Conserved strings in six Majorana fermions with seven couplings

The γᵢ are Hermitian, with γᵢγⱼ + γⱼγᵢ = 2δᵢⱼ, and act on 8 states, of both fermion parities. A string is a Hermitian product such as iγ₁γ₂, and squares to 1. Find the lowest eigenvalue E₀, and the next, of
  (a) H = −iγ₂γ₅ + iγ₅γ₆ − γ₁γ₂γ₃γ₄ − γ₁γ₂γ₅γ₆ − γ₁γ₃γ₄γ₅ − 3γ₁γ₃γ₄γ₆ + 3γ₂γ₃γ₄γ₅
  (b) H = 3iγ₂γ₅ − 4iγ₅γ₆ + 2γ₁γ₂γ₃γ₄ + γ₁γ₂γ₅γ₆ + γ₁γ₃γ₄γ₅ − 3γ₁γ₃γ₄γ₆ − γ₂γ₃γ₄γ₅
  (c) H = iγ₂γ₅ + iγ₅γ₆ + 2γ₁γ₂γ₃γ₄ + 3γ₁γ₂γ₅γ₆ − γ₁γ₃γ₄γ₅ − γ₁γ₃γ₄γ₆ + 2γ₂γ₃γ₄γ₅
  (d) H = −4iγ₂γ₅ + 4iγ₅γ₆ − 2γ₁γ₂γ₃γ₄ + γ₁γ₂γ₅γ₆ − 2γ₁γ₃γ₄γ₅ − γ₁γ₃γ₄γ₆ + 2γ₂γ₃γ₄γ₅

Lower bounds are rounded down. Percentages come from the rounded numbers as printed.

(a) A sum Σ aP of mutually anticommuting strings squares to Σ a², so it is at least −√(Σ a²). Splitting the terms into such groups,
  −γ₁γ₂γ₃γ₄ − γ₁γ₃γ₄γ₅ + 3γ₂γ₃γ₄γ₅ ≥ −√(1 + 1 + 9) = −√11
  −3γ₁γ₃γ₄γ₆ + iγ₅γ₆ ≥ −√(9 + 1) = −√10
  −iγ₂γ₅ − γ₁γ₂γ₅γ₆ ≥ −2 (term by term)
and E₀ ≥ −2 − √10 − √11 ≥ −8.4790.

The independent strings q₁ = iγ₃γ₄ and q₂ = γ₁γ₂γ₅γ₆ commute with each other and with every term, so each can be set to ±1. Since γ₁γ₃γ₄γ₆ = q₁q₂·iγ₂γ₅, γ₂γ₃γ₄γ₅ = −q₁·iγ₂γ₅, γ₁γ₂γ₃γ₄ = q₁q₂·iγ₅γ₆, γ₁γ₂γ₅γ₆ = q₂,
  H = −q₂ + (−1 − 3q₁q₂ − 3q₁)iγ₂γ₅ + (1 − q₁q₂)iγ₅γ₆ − γ₁γ₃γ₄γ₅.
Here iγ₂γ₅, iγ₅γ₆ and γ₁γ₃γ₄γ₅ anticommute. In a sector their sum is traceless, and gives a square root with either sign.

Each row is a sector. Its lowest level is the constant, if any, minus the length of each vector of coefficients.
q₁ q₂ | constant | coefficients of iγ₂γ₅, iγ₅γ₆, γ₁γ₃γ₄γ₅ | lowest level
+ + | −1 | (−7, 0, −1) | −1 − 5√2 ≈ −8.071
+ − | 1 | (−1, 2, −1) | 1 − √6 ≈ −1.449
− + | −1 | (5, 2, −1) | −1 − √30 ≈ −6.477
− − | 1 | (−1, 0, −1) | 1 − √2 ≈ −0.414

Each choice of the q's and of the roots' signs holds one state. So E₀ = −1 − 5√2 ≈ −8.0711, with one state. The next level is −1 − √30, and the gap is 5√2 − √30 ≈ 1.5938. The first bound was 5.1% too low.

(b) Grouping the terms,
  2γ₁γ₂γ₃γ₄ + 3iγ₂γ₅ ≥ −√(4 + 9) = −√13
  γ₁γ₃γ₄γ₅ − 3γ₁γ₃γ₄γ₆ − 4iγ₅γ₆ ≥ −√(1 + 9 + 16) = −√26
  −γ₂γ₃γ₄γ₅ + γ₁γ₂γ₅γ₆ ≥ −2 (term by term)
and E₀ ≥ −2 − √13 − √26 ≥ −10.7046.

As before,
  H = q₂ + (3 − 3q₁q₂ + q₁)iγ₂γ₅ + (−4 + 2q₁q₂)iγ₅γ₆ + γ₁γ₃γ₄γ₅.

q₁ q₂ | constant | coefficients of iγ₂γ₅, iγ₅γ₆, γ₁γ₃γ₄γ₅ | lowest level
+ + | 1 | (1, −2, 1) | 1 − √6 ≈ −1.449
+ − | −1 | (7, −6, 1) | −1 − √86 ≈ −10.274
− + | 1 | (5, −6, 1) | 1 − √62 ≈ −6.874
− − | −1 | (−1, −2, 1) | −1 − √6 ≈ −3.449

Each choice of the q's and of the roots' signs holds one state. So E₀ = −1 − √86 ≈ −10.2736, with one state. The next level is 1 − √62, and the gap is 2 − √62 + √86 ≈ 3.3996. The first bound was 4.2% too low.

(c) Grouping the terms,
  2γ₁γ₂γ₃γ₄ − γ₁γ₃γ₄γ₅ + 2γ₂γ₃γ₄γ₅ ≥ −√(4 + 1 + 4) = −3
  −γ₁γ₃γ₄γ₆ + iγ₅γ₆ ≥ −√(1 + 1) = −√2
  iγ₂γ₅ + 3γ₁γ₂γ₅γ₆ ≥ −4 (term by term)
and E₀ ≥ −7 − √2 ≥ −8.4143.

As before,
  H = 3q₂ + (1 − q₁q₂ − 2q₁)iγ₂γ₅ + (1 + 2q₁q₂)iγ₅γ₆ − γ₁γ₃γ₄γ₅.

q₁ q₂ | constant | coefficients of iγ₂γ₅, iγ₅γ₆, γ₁γ₃γ₄γ₅ | lowest level
+ + | 3 | (−2, 3, −1) | 3 − √14 ≈ −0.742
+ − | −3 | (0, −1, −1) | −3 − √2 ≈ −4.414
− + | 3 | (4, −1, −1) | 3 − 3√2 ≈ −1.243
− − | −3 | (2, 3, −1) | −3 − √14 ≈ −6.742

Each choice of the q's and of the roots' signs holds one state. So E₀ = −3 − √14 ≈ −6.7417, with one state. The next level is −3 − √2, and the gap is −√2 + √14 ≈ 2.3274. The first bound was 25% too low.

(d) Grouping the terms,
  −2γ₁γ₂γ₃γ₄ + 2γ₂γ₃γ₄γ₅ ≥ −√(4 + 4) = −2√2
  −4iγ₂γ₅ − 2γ₁γ₃γ₄γ₅ + 4iγ₅γ₆ ≥ −√(16 + 4 + 16) = −6
  −γ₁γ₃γ₄γ₆ + γ₁γ₂γ₅γ₆ ≥ −2 (term by term)
and E₀ ≥ −8 − 2√2 ≥ −10.8285.

As before,
  H = q₂ + (−4 − q₁q₂ − 2q₁)iγ₂γ₅ + (4 − 2q₁q₂)iγ₅γ₆ − 2γ₁γ₃γ₄γ₅.

q₁ q₂ | constant | coefficients of iγ₂γ₅, iγ₅γ₆, γ₁γ₃γ₄γ₅ | lowest level
+ + | 1 | (−7, 2, −2) | 1 − √57 ≈ −6.550
+ − | −1 | (−5, 6, −2) | −1 − √65 ≈ −9.062
− + | 1 | (−1, 6, −2) | 1 − √41 ≈ −5.403
− − | −1 | (−3, 2, −2) | −1 − √17 ≈ −5.123

Each choice of the q's and of the roots' signs holds one state. So E₀ = −1 − √65 ≈ −9.0623, with one state. The next level is 1 − √57, and the gap is 2 − √57 + √65 ≈ 2.5124. The first bound was 19% too low.